The C1–C2 π bond order in cyclopropenethione from energy bounds alone

Cyclopropenethione, C₃H₂S, is the planar ring C(S)–CH–CH, numbered 1 to 3 in that order, with S4 on C1. The ring atoms lie on a circle in the yz plane, with z pointing from its centre to C1 and numbers increasing from +z towards +y, and outside bonds are radial. Its bonds, and their symmetric copies, are C1–C2 = 1.43, C2–C3 = 1.34, C1–S4 = 1.62 and C–H = 1.09 Å. Ĥ is the Coulomb Hamiltonian of 4 π electrons (32 more are frozen) in 4 orbitals: π₁² π₂² of Hartree–Fock (RHF) in cc-pVDZ, and the 2 virtual π combinations closest to the STO-3G space. Its rounded integrals define a finite-basis problem, not the continuum one. Energies are in mEh, with totals counted from E(RHF) = −512.207 Eh. The Fock levels are π₁ −538, π₂ −335 (71% on S4), π₃ 221 (50% each on C2 and C3) and π₄ 227 (61% on C1). Percentages are uncertified weights of orbitals on atoms and, below, of vectors in excitations i → a of the RHF determinant (only the largest are listed).

ψ is the lowest of 12 ¹A₁ states (in C₂v), and A is the C1–C2 π bond order, ½(u†v + v†u) summed over spin, for their atomic p_x orbitals u and v, averaged over its C₂v images. Operators are projected on these states. Atomic orbitals are the valence STO-3G functions, projected on the active orbitals and Löwdin-orthogonalized. Enclose ⟨A⟩ in ψ from the concavity of the lowest energy of Ĥ + λA, using a sharp floor under the second level and these trial states, found anew at each λ in fixed orbitals: Ritz vectors in the Hartree–Fock determinant's Krylov spaces. Bounds are rounded outwards. Widths are taken from the printed bounds; other table entries, intermediate steps and diagnostics use unrounded values.

As exceptions, the worked example's bounds on ⟨A⟩, its δ, each λ* and ratios quoted in the text come from the printed numbers. The Ritz bound U is rounded up, and Temple's L down.

Shell by shell, RHF gives 2×0.3142 (π₁) − 2×0.0870 (π₂) ≈ 0.454. A's spectrum lies between A₋ = −0.71 and A₊ = 0.71. With ψ as a trial state, the lowest ¹A₁ level of Ĥ + λ(A − 0.45) obeys E₀(λ) ≤ E₀(0) + λ(⟨A⟩ − 0.45). So ⟨A⟩ is enclosed by a Ritz bound U ≥ E₀(0) and Temple's L = E − σ²/(β − E) ≤ E₀(±λ), where E and σ are a trial state's mean energy and spread. β is the second level (at λ = 0, 86% π₂ → π₄) rounded down, and is proved by an untimed Cholesky factorization after lifting the lowest state. λ is in mEh.

Krylov 2 (2 functions) has U = −28.39. At λ = 100, L = −32.061 − 51.278²/(277 + 32.061) ≈ −40.57, so ⟨A⟩ ≥ 0.45 + (−40.57 + 28.39)/100 ≈ 0.32. At λ = −200, L = −29.911 − 39.520²/(304 + 29.911) ≈ −34.59, so ⟨A⟩ ≤ 0.45 + (−28.39 + 34.59)/200 ≈ 0.49.
λ | E | σ | β | L | ⟨A⟩
−1000 | −107.69 | 147 | 366 | −153.18 | ≤ 0.58
−500 | −48.55 | 73.7 | 326 | −63.05 | ≤ 0.52
−200 | −29.91 | 39.5 | 304 | −34.59 | ≤ 0.49
−100 | −27.85 | 36.3 | 297 | −31.91 | ≤ 0.49
−50 | −27.77 | 37.5 | 292 | −32.17 | ≤ 0.53
0 | −28.39 | 40.6 | 288 | −33.60 | –
20 | −28.85 | 42.3 | 286 | −34.54 | ≥ 0.14
50 | −29.79 | 45.3 | 283 | −36.35 | ≥ 0.29
100 | −32.06 | 51.3 | 277 | −40.57 | ≥ 0.32
200 | −39.57 | 66.2 | 261 | −54.15 | ≥ 0.32
500 | −91.09 | 126 | 139 | −160.29 | ≥ 0.18

Summed over excited states, the uncertified curvature −E₀″(0) is χ = 2×0.231²/319 (86% π₂ → π₄) + 2×0.164²/508 (87% π₁ → π₄) + 2×0.104²/1150 (68% π₁² → π₄²) + … ≈ 0.000467. If the uncertainty δ = U − L(0) = 5.21 and χ stayed constant, ±λ would give a width of 2δ/λ + χλ, which is least, 0.14, at λ* = √(10.42/0.000467) ≈ 150. Of the actual 0.17, rounding aside, about 44% comes from curvature, 32% from the errors of L and the rest from the error of U. Upper bounds E cannot replace L: doing so at λ = ±50 would claim [0.422, 0.438], and miss the true 0.411.

For each trial space, trying round λ in a range set by λ*, the excitation gap and A's spread, and with the width in units of 0.0435, the distance from RHF's 0.4544 to the uncertified true 0.4109:
trial | dimension | ms each | δ | λ* | best λ tried | lower | upper | width
RHF | 1 | <0.1 | 89 | 620 | 200, −500 | −0.11 | A₊ | 19
Krylov 2 | 2 | <0.1 | 5.2 | 150 | 100, −200 | 0.32 | 0.49 | 3.9
Krylov 4 | 4 | 0.1 | 0.49 | 46 | ±50 | 0.386 | 0.429 | 0.99

From Krylov 2 to Krylov 4, δ shrinks 11-fold and the width 4.0-fold. The RHF value, 0.4544, is first excluded by Krylov 4, and that proves that correlation in this space lowers ⟨A⟩ by 0.025 to 0.069. Of the uncertified shift, −0.0435, changes of occupation (chiefly π₁ −0.042, π₂ −0.037, π₃ +0.047 and π₄ +0.032) supply −0.0173. The other −0.0262 is off-diagonal, A_pq times the density matrix, with its largest term from π₂–π₄ (2×0.168×(−0.0705) ≈ −0.024).